Weighted cluster bounds for the site-dependent Hubbard model on the Lieb lattice at n = 1

Spin-½ electrons move on an infinite two-dimensional lattice with sites A, B and C in each cell. Each cell's bonds, with the far end's cell offset in brackets, are A–B, A–C, B–A(1,0), C–A(0,1). Coordination numbers are 4 for A, and 2 for B and C.

  H = −Σ_bonds t T_ij + Σ_sites (U/2) q_i²,

with T_ij = Σ_σ (c†_iσ c_jσ + h.c.) and q_i = n_i − 1. Here t = 1; U = −2 on A; U = 4 on B and C. There is n = 1 electron per site, and e is the ground-state energy per site. How well do clusters of 2 to 8 sites, and stars, bound e from below?

Bounds are rounded outwards (lower ones down, upper ones up), and levels are rounded down unless marked “about”. Unless stated otherwise, gaps and percentages come from the printed numbers.

Single bonds. Sharing each site's terms equally among its bonds writes H as a sum of two-site operators h.
  4 per cell (1 = A, 2 = B): h = −T_12 − 0.25 q_1² + q_2². Its covalent and even ionic singlets form [[0, −2], [−2, 0.75]]. With N = 0 to 4 electrons the lowest levels are 0.75, 0.375 − 0.125√89 ≥ −0.8043, 0.375 − 0.125√265 ≥ −1.6599, 0.375 − 0.125√89 ≥ −0.8043 and 0.75.
The minima add, so e ≥ 4 × (−1.6599)/3 = −2.2132.

Stars. Give each site its own terms and half of each of its bonds. Its neighbours then enter through a single orbital 2, with hopping ½√(Σt²).
  A: Σt² = 4 × 1², so h = −T_12 − q_1², with lowest levels −1, −0.5 − 0.5√5 ≥ −1.6181, −0.5 − 0.5√17 ≥ −2.5616, −0.5 − 0.5√5 ≥ −1.6181 and −1 for N = 0 to 4.
  B and C: Σt² = 2 × 1², so h = −√0.5 T_12 + 2 q_1², with lowest levels 2, 1 − 0.5√6 ≥ −0.2248, 1 − √3 ≥ −0.7321, 1 − 0.5√6 ≥ −0.2248 and 2 for N = 0 to 4.
So e ≥ [−2.5616 + 2 × (−0.7321)]/3 ≥ −1.3420.

Upper bounds come from trial states. Uncorrelated sites, filled at random so as to minimize just the on-site terms, have energy −1/3. A Hartree–Fock state (local spins up to 0.33, a net spin of 0.18 per site) gives e ≤ −0.9954. Separate strips holding 15/16 of the bonds, in matrix-product states of bond dimension 50, give e ≤ −0.8952. A gap is the distance from a lower bound to −0.9954, relative to the energy −1/3 + 0.9954 ≈ 0.6621 gained over the uncorrelated sites.

Anderson's clusters. Averaging a ground state over the lattice's symmetries keeps its energy and gives equivalent terms equal means. The equivalent sites are B ~ C. So if a cluster operator h has the same total coefficient, for each type of term, as one cell of H, then 3e = ⟨h⟩, which is at least the lowest level λ of h over all sectors of particle number and Sᶻ. Particle–hole symmetry makes a chemical potential unnecessary. A cluster's means refer to the lowest state of h, or to a mixture if there are several. The table gives the lower bound on e when each total is shared equally, and when the shares are optimized. Sites are named by position, so B10 is site B of cell (1,0).
row | sites | shape | bonds | largest sector | equal weights | optimized | gap | seconds
(a) | A00 B00 C00 | path | 2 | 9 | −1.6171 | −1.6171 | 94% | <0.1
(b) | A00 B00 A10 | path | 2 | 9 | −1.5308 | −1.5308 | 81% | <0.1
(c) | B01 C10 A11 B11 | star | 3 | 36 | −1.3812 | −1.3812 | 58% | <0.1
(d) | A00 B00 C00 A01 | path | 3 | 36 | −1.5753 | −1.4819 | 73% | <0.1
(e) | B01 C10 A11 B11 C11 | star | 4 | 100 | −1.2430 | −1.2430 | 37% | <0.1
(f) | A01 B01 C10 A11 B11 C11 | tree | 5 | 400 | −1.3323 | −1.1881 | 29% | 0.3
(g) | B00 B01 A10 B10 C10 A11 B11 | tree | 6 | 1225 | −1.3205 | −1.2691 | 41% | 0.6
(h) | A01 B01 A10 C10 A11 B11 C11 | tree | 6 | 1225 | −1.3670 | −1.1648 | 26% | 0.9
(i) | A00 B00 C00 A01 B01 A10 C10 A11 | 8-ring | 8 | 4900 | −1.2824 | −1.2824 | 43% | 1
(j) | A01 B01 A10 C10 A11 B11 C11 A12 | tree | 7 | 4900 | −1.3759 | −1.1514 | 24% | 8
With equal weights (d), (f), (g), (h), (i) and (j) each lose to some smaller cluster. Optimized, (f) with 6 sites beats every equal-weight row. At equal size, optimized (j) beats (i) despite having fewer bonds.

Number the sites as listed, from 1. Row (d) has bonds 12 13 34. Its optimized weights round to
  h = −1.1 T_12 − 2 T_13 − 0.9 T_34 − 0.28 q_1² − 0.72 q_4² + 1.2 q_2² + 2.8 q_3².
With 0, 1, 2, … electrons the lowest levels are about 3.00, −1.01, −3.56, −4.437, −4.446, −4.437, −3.56, −1.01, 3.00. The proved minimum gives e ≥ −4.4456/3 ≥ −1.4819.

Row (f) has bonds 12 24 34 45 46. Its optimized weights round to
  h = −0.41 T_12 − 1.29 T_24 − 2.3(T_34 + T_45 + T_46)/3 − 0.24 q_1² − 0.76 q_4² + 2.61 q_2² + 1.39(q_3² + q_5² + q_6²)/3.
The levels are about 3.00, −0.17, −2.03, −2.88, −3.24, −3.565, −3.564, −3.565, −3.24, −2.88, −2.03, −0.17, 3.00. The proved minimum gives e ≥ −3.5647/3 ≥ −1.1883. A separate certificate, not shown, has less rounded coefficients, and its own minimum over all particle numbers gives −1.1881.

Row (h) has bonds 12 25 34 45 56 57. In its certificate, h is the sum over rows of the coefficient times the average of the operators.
operators | equal share | mean at equal shares (uncertified) | optimized coefficient, rounded
T_ij, total −4:
  T_12, T_34 | 1/3 | 1.77 | −0.53
  T_25, T_45 | 1/3 | 0.78 | −2.08
  T_56, T_57 | 1/3 | 1.06 | −1.39
q_i² on A, total −1:
  q_1², q_3² | 2/3 | 0.44 | −0.27
  q_5² | 1/3 | 0.48 | −0.73
q_i² on B and C, total 4:
  q_2², q_4² | 1/2 | 0.39 | 3.35
  q_6², q_7² | 1/2 | 0.20 | 0.65
The levels are about 3.00, 0.52, −1.73, −2.75, −3.23, −3.470, −3.494, −3.497, −3.494, −3.470, −3.23, −2.75, −1.73, 0.52, 3.00. The proved minimum gives e ≥ −3.4966/3 ≥ −1.1656. A separate certificate with less rounded coefficients gives −1.1648. Equal weights let ⟨T_12⟩ exceed ⟨T_25⟩ by 0.99, and the optimum brings both to about 0.96.

Reweighting (h) gains 0.2022, or 54% of its gap at equal weights. By the unrounded bounds of separate runs, reweighting only T_ij gives 80% of that gain and only q_i² gives 35%.

The gap 0.1694 of (h) splits among the terms of H by the difference of their uncertified means:
term | coefficient per site | mean in the bound | in the best trial state | part of the gap
T_ij | −4/3 | 0.9560 | 0.9177 | 0.0511
q_i² on A | −1/3 | 0.5279 | 0.4693 | 0.0195
q_i² on B and C | 4/3 | 0.2144 | 0.2885 | 0.0988

Result: −1.1514 ≤ e ≤ −0.9954, a gap of 24%. The lower bound comes from row (j), by a separate certificate that is not shown.